# Selected configuration interaction with a rigorous bound on everything left out: two C–C σ bonds of malonaldehyde enol with its O1–C2–C3–C4 dihedral at 90°

Malonaldehyde enol (C₃H₄O₂, SMILES O=C/C=C\O, with its heavy atoms numbered from the left), turned about its C2–C3 bond so that the dihedral O1–C2–C3–C4 is 90° (from 180°). Bond lengths in Å: C2–C3 1.45; C3–C4 1.34. We keep 4 electrons in 4 localized RHF/6-31G orbitals, and freeze the other 34. Filled in the mean field: 1 = σ(C3–C4), 2 = σ(C2–C3). Empty: 3 = σ*(C2–C3), 4 = σ*(C3–C4). The exchange integrals (pq|pq) listed below are rounded up, to keep the repulsion positive.

H = Σ h_pq E_pq + ½ Σ (pq|rs) (E_pq E_rs − δ_qr E_ps), where E_pq = a†_p↑ a_q↑ + a†_p↓ a_q↓. It is defined by these rounded integrals, in millihartree, with h_pq = h_qp and (pq|rs) = (qp|rs) = (rs|pq). Any others are zero.
h11 = −2485, h22 = −2378, h33 = −1292, h44 = −1196, h12 = −145, h13 = 40, h14 = −155, h23 = 170, h24 = −37, h34 = 58
(11|11) = 752, (11|22) = 409, (11|33) = 425, (11|44) = 681, (22|22) = 725, (22|33) = 657, (22|44) = 424, (33|33) = 647, (33|44) = 441, (44|44) = 669
(12|12) = 14, (13|13) = 19, (14|14) = 146, (23|23) = 152, (24|24) = 19, (34|34) = 24
(11|12) = 7, (11|13) = 12, (11|14) = −7, (11|23) = −96, (11|24) = 28, (11|34) = −5, (22|12) = 13, (22|13) = −31, (22|14) = 87, (22|23) = 8, (22|24) = −9, (22|34) = −4, (33|12) = 8, (33|13) = −22, (33|14) = 95, (33|23) = 1, (33|24) = −9, (33|34) = 3, (44|12) = 3, (44|13) = 11, (44|23) = −104, (44|24) = 19, (44|34) = 3
(12|13) = −13, (12|14) = 10, (12|23) = −10, (12|24) = 12, (12|34) = −14, (13|14) = −6, (13|23) = −6, (13|24) = −11, (13|34) = 18, (14|23) = −37, (14|24) = −8, (14|34) = 11, (23|24) = −4, (23|34) = −10, (24|34) = −18

Proved bounds are rounded outwards, and the gaps between them come from the printed numbers. Means, estimates and other approximate numbers below are rounded one at a time, so a list of them can miss its exact total in the last digit, and one that shows as zero may just be small.

Let E be the lowest energy of 4 electrons with total spin 0. Diagonalizing H among a few configurations gives an upper bound, and second-order perturbation theory estimates what the others add. The aim is to turn that estimate into a lower bound, without using any matrix element between two of the others. Write n1 = E_11, T12 = E_12 + E_21 and so on.

## A cheap bound that depends only on the occupations

Let δn = n − (2, 2, 0, 0), and let X_pq be δn_p for p = q and T_pq for p < q. Let W = ½ Σ (pq|rs) X_pq X_rs, summed over p ≤ q and r ≤ s. Then H − W is a one-electron operator, which is h plus the mean field's Hartree potential, less its Hartree energy and the self-interaction ½ Σ (pr|rq) E_pq:
H − W = −6977 − 628.5 δn1 − 565 δn2 + 451 δn3 + 585 δn4 − 108 T12 + 6.5 T13 − 6.5 T14 + 5 T23 − 4 T24 + 42 T34
Completing the square on each T in W leaves a screened repulsion between the δn alone. Rounded, with its diagonal lowered until an exact Cholesky factorization shows that W − W′ is a sum of squares, it is
W′ = 303.5 δn1² + 286.5 δn2² + 258.5 δn3² + 272 δn4² + 489 δn1 δn2 + 482 δn1 δn3 + 555 δn1 δn4 + 522 δn2 δn3 + 471 δn2 δn4 + 467 δn3 δn4
Squaring a_p ± a_q and its adjoint shows that ±T_pq is at most n_p + n_q, at most 4 − n_p − n_q, and so at most 2. Bound each T in H − W by the first of these if the mean field puts fewer than two electrons in p and q, by the second if it puts more, and otherwise by 2. Then H ≥ M, where
M = −7021 − 520.5 δn1 − 457 δn2 + 409 δn3 + 543 δn4 + W′

From here on, write the occupations in a row, and measure energies from that of the mean-field determinant 2200, which is −6641. M is −380 there, so it is a poor bound by itself. But it is positive for most occupations, and only one of the 19 ways to occupy the orbitals with this spin has M ≤ 0:
2200: −380

## Completing the square on the coupling

Let P project on some chosen occupations, with all their spin couplings, and Q on the rest. Take an energy L below the M of all the rest, and let D = Q (M − L) Q and C = Q H P. Then
H − L = (D + C)† D⁻¹ (D + C) + Q (H − M) Q + [P (H − L) P − C† D⁻¹ C].
The first two terms are nonnegative, so E ≥ L whenever the small matrix in brackets is. That matrix is second-order perturbation theory, with M in its denominators in place of the true energies. In each round below, the matrix in brackets was checked to be positive in exact arithmetic, and the upper bound, which is the lowest eigenvalue of PHP rounded up, was checked too. We stop if the two bounds differ by less than 1 millihartree plus 12% of the upper bound's size. Start with P as the occupations just listed.

## Round 1

P has one state. The upper bound is 0.0, and the highest L that works is −30.4. The lowest eigenvector x of the matrix in brackets has its main weights of about 1.00 on 2200.
For the main occupations outside P, the table shows the length v of the part of Hx that has them, the mean energy H̄ of that part, and how much it lowers the energy of x in perturbation theory and in the bound. The table has up to ten of them, those for which its last column is largest.

| occupations | v | H̄ | M | v²/(H̄ − L) | v²/(M − L) |
| --- | --- | --- | --- | --- | --- |
| 2110 | 1.4 | 1197 | 509 | 0.0 | 0.0 |
| 2020 | 152.0 | 2148 | 1444 | 10.6 | 15.7 |
| 2011 | 5.7 | 2447 | 1643.5 | 0.0 | 0.0 |
| 2002 | 19.0 | 3132 | 1970 | 0.1 | 0.2 |
| 1120 | 8.5 | 2257 | 1520.5 | 0.0 | 0.0 |
| 1111 | 65.8 | 2543 | 1596 | 1.7 | 2.7 |
| 1102 | 11.3 | 2523 | 1798.5 | 0.1 | 0.1 |
| 0220 | 19.0 | 2997 | 1799 | 0.1 | 0.2 |
| 0211 | 8.5 | 2578 | 1750.5 | 0.0 | 0.0 |
| 0202 | 146.0 | 2545 | 1829 | 8.3 | 11.5 |

Summed over everything outside P, with unrounded values, the energy of x is lowered by about 20.9 in perturbation theory and by 30.4 in the bound.
In the table, the difference is largest for 2020 and 0202, so move those into P.

## Round 2

P has three states. The upper bound is −18.9, and the highest L that works is −22.3. The lowest eigenvector x of the matrix in brackets has its main weights of about 0.99 on 2200.

| occupations | v | H̄ | M | v²/(H̄ − L) | v²/(M − L) |
| --- | --- | --- | --- | --- | --- |
| 2101 | 1.8 | 1312 | 707.5 | 0.0 | 0.0 |
| 2011 | 11.3 | 2447 | 1643.5 | 0.1 | 0.1 |
| 2002 | 16.4 | 3132 | 1970 | 0.1 | 0.1 |
| 1210 | 1.9 | 1243 | 629.5 | 0.0 | 0.0 |
| 1120 | 20.0 | 2257 | 1520.5 | 0.2 | 0.3 |
| 1111 | 59.3 | 2515 | 1596 | 1.4 | 2.2 |
| 1102 | 20.8 | 2523 | 1798.5 | 0.2 | 0.2 |
| 0220 | 16.6 | 2997 | 1799 | 0.1 | 0.2 |
| 0211 | 13.1 | 2578 | 1750.5 | 0.1 | 0.1 |
| 0022 | 19.0 | 4697 | 3665 | 0.1 | 0.1 |

Summed over everything outside P, with unrounded values, the energy of x is lowered by about 2.1 in perturbation theory and by 3.2 in the bound.
In the table, the difference is largest for 1111, so move that into P.

## Round 3

P has five states. The upper bound is −20.3, and the highest L that works is −21.4. The lowest eigenvector x of the matrix in brackets has its main weights of about 0.99 on 2200.

Summed over everything outside P, with unrounded values, the energy of x is lowered by about 0.7 in perturbation theory and by 1.0 in the bound.
The two bounds are now close, so stop here.

## Result

So −6662.4 ≤ E ≤ −6661.3 is proved for this Hamiltonian. The window is 1.1 millihartree wide, against the 20.3 by which the upper bound lies below the mean-field determinant. Diagonalizing in floating point gives E ≈ −6662.1, which isn't part of the proof.

# The same method for 6 electrons in 5 orbitals of N-methylacetamide with its N–C3 bond stretched to 1.60 Å

N-methylacetamide (C₃H₇NO, SMILES CNC(C)=O, with its heavy atoms numbered from the left), with its N–C3 bond stretched from 1.35 to 1.60 Å. Its heavy atoms lie in the xy plane. Bond lengths in Å: C3–O 1.21. We keep 6 electrons in 5 localized RHF/6-31G orbitals, and freeze the other 34. Filled in the mean field: 1 = σ(N–C3), 2 = πz(C3–O), 3 = p(O). Empty: 4 = σ*(N–C3), 5 = πz*(C3–O). The exchange integrals (pq|pq) listed below are rounded up, to keep the repulsion positive.

H = Σ h_pq E_pq + ½ Σ (pq|rs) (E_pq E_rs − δ_qr E_ps), where E_pq = a†_p↑ a_q↑ + a†_p↓ a_q↓. It is defined by these rounded integrals, in millihartree, with h_pq = h_qp and (pq|rs) = (qp|rs) = (rs|pq). Any others are zero.
h11 = −2665, h22 = −2899, h33 = −2955, h44 = −2005, h55 = −2356, h13 = 123, h14 = 198, h25 = 243, h34 = 110
(11|11) = 687, (11|22) = 320, (11|33) = 289, (11|44) = 626, (11|55) = 420, (22|22) = 595, (22|33) = 588, (22|44) = 372, (22|55) = 502, (33|33) = 732, (33|44) = 347, (33|55) = 462, (44|44) = 633, (44|55) = 469, (55|55) = 539
(12|12) = 7, (13|13) = 7, (14|14) = 167, (15|15) = 19, (23|23) = 28, (24|24) = 10, (25|25) = 147, (34|34) = 38, (35|35) = 13, (45|45) = 29
(11|13) = 7, (11|14) = 47, (11|25) = 79, (11|34) = 61, (22|13) = −17, (22|14) = −72, (22|25) = −105, (22|34) = −54, (33|13) = −14, (33|14) = −54, (33|25) = −151, (33|34) = −97, (44|13) = −3, (44|14) = 1, (44|25) = 75, (44|34) = 50, (55|13) = −19, (55|14) = −88, (55|25) = 19, (55|34) = −5
(12|15) = 10, (12|23) = −2, (12|24) = −7, (12|35) = −2, (12|45) = −12, (13|14) = 29, (13|25) = −6, (14|25) = −27, (14|34) = 7, (15|23) = −3, (15|24) = −11, (15|35) = −2, (15|45) = −18, (23|24) = −3, (23|35) = −16, (23|45) = 8, (24|35) = 6, (24|45) = 13, (25|34) = 57, (35|45) = 1

Let E be the lowest energy of 6 electrons with total spin 0.

## A cheap bound that depends only on the occupations

Let δn = n − (2, 2, 2, 0, 0), and let X_pq be δn_p for p = q and T_pq for p < q. Let W = ½ Σ (pq|rs) X_pq X_rs, summed over p ≤ q and r ≤ s. Then H − W is a one-electron operator, which is h plus the mean field's Hartree potential, less its Hartree energy and the self-interaction ½ Σ (pr|rq) E_pq:
H − W = −10714 − 516.5 δn1 − 286.5 δn2 − 146 δn3 + 246.5 δn4 + 38.5 δn5 + 77 T13 + 28.5 T14 − 71.5 T25 − 60 T34
Completing the square on each T in W leaves a screened repulsion between the δn alone. Rounded, with its diagonal lowered until an exact Cholesky factorization shows that W − W′ is a sum of squares, it is
W′ = 290 δn1² + 225 δn2² + 221 δn3² + 282 δn4² + 241.5 δn5² + 419 δn1 δn2 + 454 δn1 δn3 + 548 δn1 δn4 + 449 δn1 δn5 + 404 δn2 δn3 + 434 δn2 δn4 + 456 δn2 δn5 + 466 δn3 δn4 + 417 δn3 δn5 + 468 δn4 δn5
Squaring a_p ± a_q and its adjoint shows that ±T_pq is at most n_p + n_q, at most 4 − n_p − n_q, and so at most 2. Bound each T in H − W by the first of these if the mean field puts fewer than two electrons in p and q, by the second if it puts more, and otherwise by 2. Then H ≥ M, where
M = −11034 − 439.5 δn1 − 286.5 δn2 − 69 δn3 + 246.5 δn4 + 38.5 δn5 + W′

From here on, write the occupations in a row, and measure energies from that of the mean-field determinant 22200, which is −10320. M is −714 there, so it is a poor bound by itself. But it is positive for most occupations, and only twelve of the 45 ways to occupy the orbitals with this spin have M ≤ 0:
22200: −714, 22110: −361.5, 22101: −561, 22011: −181.5, 22002: −317, 21210: −108, 21201: −378.5, 21111: −5, 21102: −211.5, 20202: −22, 12210: −4, 12201: −153.5

## Completing the square on the coupling

In each round below, the matrix in brackets was checked to be positive in exact arithmetic, and the upper bound, which is the lowest eigenvalue of PHP rounded up, was checked too. Start with P as the occupations just listed.

## Round 1

P has 13 states. The upper bound is −30.2, and the highest L that works is −82.6. The lowest eigenvector x of the matrix in brackets has its main weights of about 0.96 on 22200 and 0.02 on 20202.

| occupations | v | H̄ | M | v²/(H̄ − L) | v²/(M − L) |
| --- | --- | --- | --- | --- | --- |
| 22020 | 43.6 | 2001 | 65 | 0.9 | 12.9 |
| 21021 | 16.8 | 2961 | 442.5 | 0.1 | 0.5 |
| 20112 | 51.2 | 2047 | 372.5 | 1.2 | 5.8 |
| 20022 | 16.0 | 3757 | 841 | 0.1 | 0.3 |
| 12120 | 17.0 | 1406 | 352.5 | 0.2 | 0.7 |
| 12102 | 5.4 | 847 | 70.5 | 0.0 | 0.2 |
| 11211 | 36.4 | 1305 | 335.5 | 1.0 | 3.2 |
| 02220 | 161.1 | 1638 | 754 | 15.1 | 31.0 |
| 02202 | 17.5 | 1598 | 572 | 0.2 | 0.5 |
| 00222 | 25.4 | 2544 | 1462 | 0.2 | 0.4 |

Summed over everything outside P, with unrounded values, the energy of x is lowered by about 19.1 in perturbation theory and by 55.6 in the bound.
In the table, the difference is largest for 22020, 20112 and 02220, so move those into P.

## Round 2

P has 16 states. The upper bound is −47.6, and the highest L that works is −56.6. The lowest eigenvector x of the matrix in brackets has its main weights of about 0.95 on 22200 and 0.02 on 20202.

| occupations | v | H̄ | M | v²/(H̄ − L) | v²/(M − L) |
| --- | --- | --- | --- | --- | --- |
| 21021 | 45.8 | 2961 | 442.5 | 0.7 | 4.2 |
| 20220 | 5.4 | 1746 | 644 | 0.0 | 0.0 |
| 20022 | 15.8 | 3757 | 841 | 0.1 | 0.3 |
| 12120 | 28.4 | 1406 | 352.5 | 0.6 | 2.0 |
| 12102 | 3.5 | 847 | 70.5 | 0.0 | 0.1 |
| 11211 | 35.7 | 1243 | 335.5 | 1.0 | 3.3 |
| 11121 | 6.6 | 2154 | 713 | 0.0 | 0.1 |
| 02202 | 14.1 | 1598 | 572 | 0.1 | 0.3 |
| 01221 | 13.0 | 2173 | 1097.5 | 0.1 | 0.1 |
| 00222 | 40.6 | 2544 | 1462 | 0.6 | 1.1 |

Summed over everything outside P, with unrounded values, the energy of x is lowered by about 3.2 in perturbation theory and by 11.4 in the bound.
In the table, the difference is largest for 21021, 12120 and 11211, so move those into P.

## Round 3

P has 20 states. The upper bound is −49.3, and the highest L that works is −51.4. The lowest eigenvector x of the matrix in brackets has its main weights of about 0.96 on 22200 and 0.02 on 20202.

Summed over everything outside P, with unrounded values, the energy of x is lowered by about 1.0 in perturbation theory and by 2.1 in the bound.
The two bounds are now close, so stop here.

## Result

So −10371.4 ≤ E ≤ −10369.3 is proved for this Hamiltonian. The window is 2.1 millihartree wide, against the 49.3 by which the upper bound lies below the mean-field determinant. Diagonalizing in floating point gives E ≈ −10370.3, which isn't part of the proof.